Frustrated O(5) quantum rotors on the face-centred cubic lattice

Each site of the infinite face-centred cubic lattice has a unit vector n with 5 components, whose squared angular momentum L² has levels l(l + 3). A site has 12 neighbours.
H = ½ Σ L_i² + 10 Σ_⟨ij⟩ n_i·n_j.
Bound the ground-state energy per site, e.

Bounds are rounded outwards (lower ones down, upper ones up). Gaps come from the printed bounds.

Write the coupling as −60n·γn, where the matrix γ has −1/12 on bonds. Since (Σ n)² ≥ 0 on each tetrahedron, −1 ≤ γ ≤ 1/3, and dropping L² gives e ≥ −20. Next give each bond the share |γ_ij| of its ends' kinetic energy. Its ground state is rotation invariant, and there it is |γ_ij| times the pendulum L² − 120 cos θ, with cos θ = −n_i·n_j, which is tridiagonal on the zonal harmonics C_l, since cos θ C_l = ((l + 3)C_(l+1) + l C_(l−1))/(2l + 3). Its off-diagonal entries are negative, so putting any positive numbers in place of the C_l bounds it by the least ratio of a row's value to its C_l. Successive ratios C_l/C_(l−1) = 0.762, 0.667, 0.585, 0.514, 0.453, 0.401, 0.358, 0.332, 0.393, 1, 1, … give at least −91.55. The shares add up to ½ per site, so e ≥ −45.775.

Completing a square gives L_i² ≥ div F_i − F_i² for any tangent field F_i. For a matrix B = b(γ), let F_i be the part of (Bn)_i tangent to the sphere, and s = n_i·(Bn)_i. Then L_i² ≥ 4(B_ii − s) + s² − (Bn)_i², and s² − 4s ≥ −4. What is left of H is a quadratic form in unit vectors, which its extreme eigenvalue bounds, so
e ≥ 2 tr b − 2 − ½ max(b² + 120γ),
with the trace taken per site and the maximum over −1 ≤ γ ≤ 1/3. Closed walks give tr γ² = 12/12² = 1/12, tr γ³ = −48/12³ = −1/36, tr γ⁴ = 540/12⁴, tr γ⁵ = −4320/12⁵ and tr γ⁶ = 42240/12⁶, while tr γ = 0.
b = 4.35 − 8.39γ has tr b = 4.35 and b² + 120γ = 18.9225 + 47.007γ + 70.3921γ² ≤ 42.413, so e ≥ −14.507.
b = 6.04 − 11.94γ − 9.61γ² has tr b ≈ 5.23917 and b² + 120γ = 36.4816 − 24.2352γ + 26.4748γ² + 229.4868γ³ + 92.3521γ⁴ ≤ 40.985, so e ≥ −12.015.
b = 6.29 − 10.89γ − 13.76γ² − 9.25γ³ has tr b ≈ 5.40028 and b² + 120γ = 39.5641 − 16.9962γ − 54.5087γ² + 183.3278γ³ + 390.8026γ⁴ + 254.56γ⁵ + 85.5625γ⁶ ≤ 40.622, so e ≥ −11.511.
The spherical model's b = √(40 − 120γ) has tr b ≥ 5.6685 by Gauss quadrature, so e ≥ −10.663.

From above, independent rotors with |ψ|² = exp(κ cos θ), about axes that sum to zero on each tetrahedron, have ⟨cos θ⟩ = m(κ) = I_(5/2)(κ)/I_(3/2)(κ) and energy ½κm − 20m². At κ = 11, m = 0.82727 and e ≤ −9.137. If |ψ|² is the distribution of the directions of correlated Gaussian vectors, the bound is only −5.440.

The table collects the lower bounds, by the degree of b. Gaps to −9.137 are relative to the best trial state's |e|, 9.137.
method | e ≥ | gap | seconds
single bonds | −45.775 | 401% | –
degree 1 | −14.507 | 59% | 0.008
degree 2 | −12.015 | 31% | 0.007
degree 3 | −11.511 | 26% | 0.02
degree 5 | −10.994 | 20% | 0.04
degree 8 | −10.774 | 18% | 0.2
square root | −10.663 | 17% | 0.09
So −10.663 ≤ e ≤ −9.137. Second-order perturbation theory gives −(6 × 100)/20 ≈ −30.000, below the proved floor.

With the coupling scaled, and the better lower bound's gap relative to the size of the upper bound:
factor | e ≥ (bonds) | e ≥ (square root) | e ≤ | state | gap
1/8 | −3.267 | −0.402 | −0.283 | Gaussian | 42%
1/4 | −8.51 | −1.33 | −0.93 | Gaussian | 43%
1/2 | −20.31 | −3.99 | −2.86 | product | 40%
2 | −99.42 | −25.97 | −23.88 | product | 8.8%
4 | −210.36 | −59.33 | −56.46 | product | 5.1%
16 | −900.00 | −276.66 | −271.16 | product | 2.0%